Second-order bounds on the electric field gradient at N in HBeCN

HBeCN is linear, in the order H–Be–C–N along z. It has Be–H = 1.32 Å, Be–C = 1.66 Å and C–N = 1.16 Å. Ĥ is the Coulomb Hamiltonian of 8 electrons (10 more are frozen) in 9 orbitals: 6σ² 7σ² 1π⁴ of Hartree–Fock (RHF) in cc-pVDZ, and the lowest 5 of the 7 virtual combinations closest to the ANO-RCC-MB space. Its rounded integrals define a finite-basis problem, not the continuum one. Energies are in Eh, with totals counted from E(RHF) = −107.543 Eh. The Fock levels are 6σ −0.554 (76% on N), 7σ −0.496 (51% on H), 1π −0.475 (52% on N), 2π 0.072 (84% on Be), 8σ 0.300 (63% on Be) and 3π 0.355 (51% on C). Percentages are uncertified weights of orbitals on atoms and, below, of vectors in excitations i → a of the RHF determinant (only the largest are listed).

ψ is the lowest of 1386 ¹A₁ states (in C₂v), and A is the electric field gradient at N, Σq(3z² − r²)/r⁵ over all other charges q, about that nucleus (in a.u.). Operators are projected on these states. Enclose ⟨A⟩ in ψ with a width quadratic in the error of the trial states φ: configuration interaction truncated by excitation rank. A sharp floor under the second level may be used. Bounds are rounded outwards. Widths are taken from the printed bounds; other table entries, intermediate steps and diagnostics use unrounded values.

As exceptions, shares of the width and ratios quoted in the text come from the printed numbers. The bound s on the sine of φ's angle to ψ is rounded up.

The one-electron matrix of A has the rounded eigenvalues −1.465, −0.083 (×2), −0.018, −0.008 (×2), −0.005, 1.353 (×2), and the nuclei and frozen electrons add −0.215. Filling the unrounded ones from either end with 4 pairs gives A₋ = −3.52 ≤ A ≤ A₊ = 5.17. The second ¹A₁ level (86% 1π → 2π), rounded down, is β = 0.215. A verified Cholesky factorization of Ĥ − β plus a rank-one term proves that only ψ lies below it (this step needs the whole matrix, and is not timed below). Let E and a be the means in φ, r = (Ĥ − E)φ, σ = ‖r‖ and f = (A − a)φ. By Temple and Eckart, the sine of φ's angle to ψ is at most s = σ/√(σ² + (β − E)²).

For x ⊥ φ, subtracting [Ĥ, |x⟩⟨φ| − |φ⟩⟨x|] from A leaves ⟨A⟩ unchanged since ψ is an eigenstate (the hypervirial theorem). In φ, the mean becomes a′ = a − 2⟨r, x⟩ and the spread ρ = ‖f − Kx‖, where K is Ĥ − E projected off φ. Splitting ψ along and across φ then puts ⟨A⟩ between a′ ∓ 2sρ + s²(A∓ − a′ ∓ 2σ‖x‖), and solving Kx ≈ f removes the term linear in s.

CISDTQ5 has E = −0.0873 and σ = 0.008300, so s = 0.008300/√(0.008300² + 0.3023²) ≈ 0.0275. It has a = −1.12123, ‖f‖ = 1.146 and ⟨r, f⟩ = 1.43×10⁻⁵. On f, K has mean 0.72270 and root mean square 0.74768, so the best multiple is x = (0.72270/0.74768²) f = 1.29 f, with ρ = 1.146×√(1 − (0.72270/0.74768)²) ≈ 0.294. With x minimizing ρ among m vectors f, Kf, …:
m | ms | ρ | ‖x‖ | a′ | 2sρ | lower | upper
0 | – | 1.15 | 0 | −1.12123 | 0.0629 | −1.19 | −1.05
1 | 5 | 0.294 | 1.48 | −1.12126 | 0.0161 | −1.140 | −1.100
2 | 10 | 0.135 | 1.64 | −1.12113 | 0.00742 | −1.131 | −1.108
4 | 17 | 0.0511 | 1.72 | −1.12121 | 0.00281 | −1.126 | −1.113
8 | 26 | 0.00885 | 1.75 | −1.12123 | 0.000486 | −1.1236 | −1.1159
16 | 40 | 0.000108 | 1.75 | −1.12122 | 5.92×10⁻⁶ | −1.1231 | −1.1164

At m = 8 the bounds are −1.12123 − 0.000486 − 0.000753×(2.399 + 0.029) and −1.12123 + 0.000486 + 0.000753×(6.291 + 0.029). The two terms in ρ are then 13% of the width, against 90% at m = 0. The last x is 39% 1π → 3π, 26% 1π → 2π and 20% 6σ → 8σ, and its largest contributions to a′ − a are −7.7×10⁻⁶ (7σ² 1π⁴ → 8σ² 3π⁴), 5.8×10⁻⁶ (6σ 7σ² 1π³ → 2π² 8σ 3π³) and 3.9×10⁻⁶ (6σ 7σ² 1π³ → 2π³ 8σ 3π²).

Diagonalization gives −1.121211, from which these errors are counted. Each row uses the first m within 15% of its best width (before clipping to A's range), and the last column divides its width by 0.0584, the distance from RHF's −1.1796 to the uncertified true −1.1212 (A₋ or A₊ marks a bound no better than that):
φ | dimension | σ | s | error of a | of the last a′ | width at m = 0 | m used | lower | upper | relative width
RHF | 1 | 0.332 | 0.840 | −0.058 | −0.063 | 8.7 | 2 | A₋ | 4.8 | 140
CISD | 68 | 0.0885 | 0.285 | −0.014 | −0.0033 | 2.1 | 4 | −1.39 | −0.54 | 15
CISDT | 280 | 0.0845 | 0.273 | −0.0062 | −0.0034 | 2.0 | 4 | −1.37 | −0.59 | 13
CISDTQ | 726 | 0.0111 | 0.0369 | −0.00046 | −2.1×10⁻⁵ | 0.19 | 8 | −1.126 | −1.111 | 0.26
CISDTQ5 | 1128 | 0.00830 | 0.0275 | −1.5×10⁻⁵ | −1.3×10⁻⁵ | 0.14 | 8 | −1.1236 | −1.1159 | 0.13
CISDTQ56 | 1339 | 0.000463 | 0.00154 | −7.6×10⁻⁷ | −5.0×10⁻⁸ | 0.0072 | 16 | −1.121218 | −1.121196 | 0.00038

From CISD to CISDTQ56, s falls 190-fold, the plain width 290-fold and the corrected one 39000-fold. The RHF value, −1.1795913, is first excluded by CISDTQ, and CISDTQ56 proves that correlation in this space raises ⟨A⟩ by 0.058373 to 0.058396 a.u. ⟨A⟩ is negative, as CISD is the first to prove. Of the uncertified shift, 0.0584, changes of occupation (chiefly 7σ −0.009, 1π −0.132, 2π +0.043, 8σ +0.007 and 3π +0.097) supply 0.0146. The other 0.0438 is off-diagonal, A_pq times the density matrix, with its largest terms from 2π–3π (4×0.350×0.0295 ≈ 0.041) and 6σ–8σ (2×0.298×0.0154 ≈ 0.0092).

Changing C–N from 1.16 Å, with new orbitals, CISDTQ56 gives:
C–N | RHF | range | s | m | ρ | a′ | lower | upper
1.00 Å | −1.224 | [−3.75, 5.87] | 0.00067 | 16 | 8.5×10⁻⁵ | −1.1810076 | −1.1810089 | −1.1810043
1.40 Å | −0.838 | [−3.2, 4.74] | 0.0035 | 16 | 7.7×10⁻⁵ | −0.741972 | −0.742002 | −0.741907
1.60 Å | −0.398 | [−3.37, 4.62] | 0.011 | 16 | 0.00021 | −0.26760 | −0.26795 | −0.26706
1.90 Å | 1.077 | [−4.32, 4.51] | 0.061 | 16 | 0.0026 | 0.402 | 0.383 | 0.418

So ⟨A⟩ rises at each step from 1.00 Å to 1.90 Å, and it has opposite signs at 1.60 Å and 1.90 Å.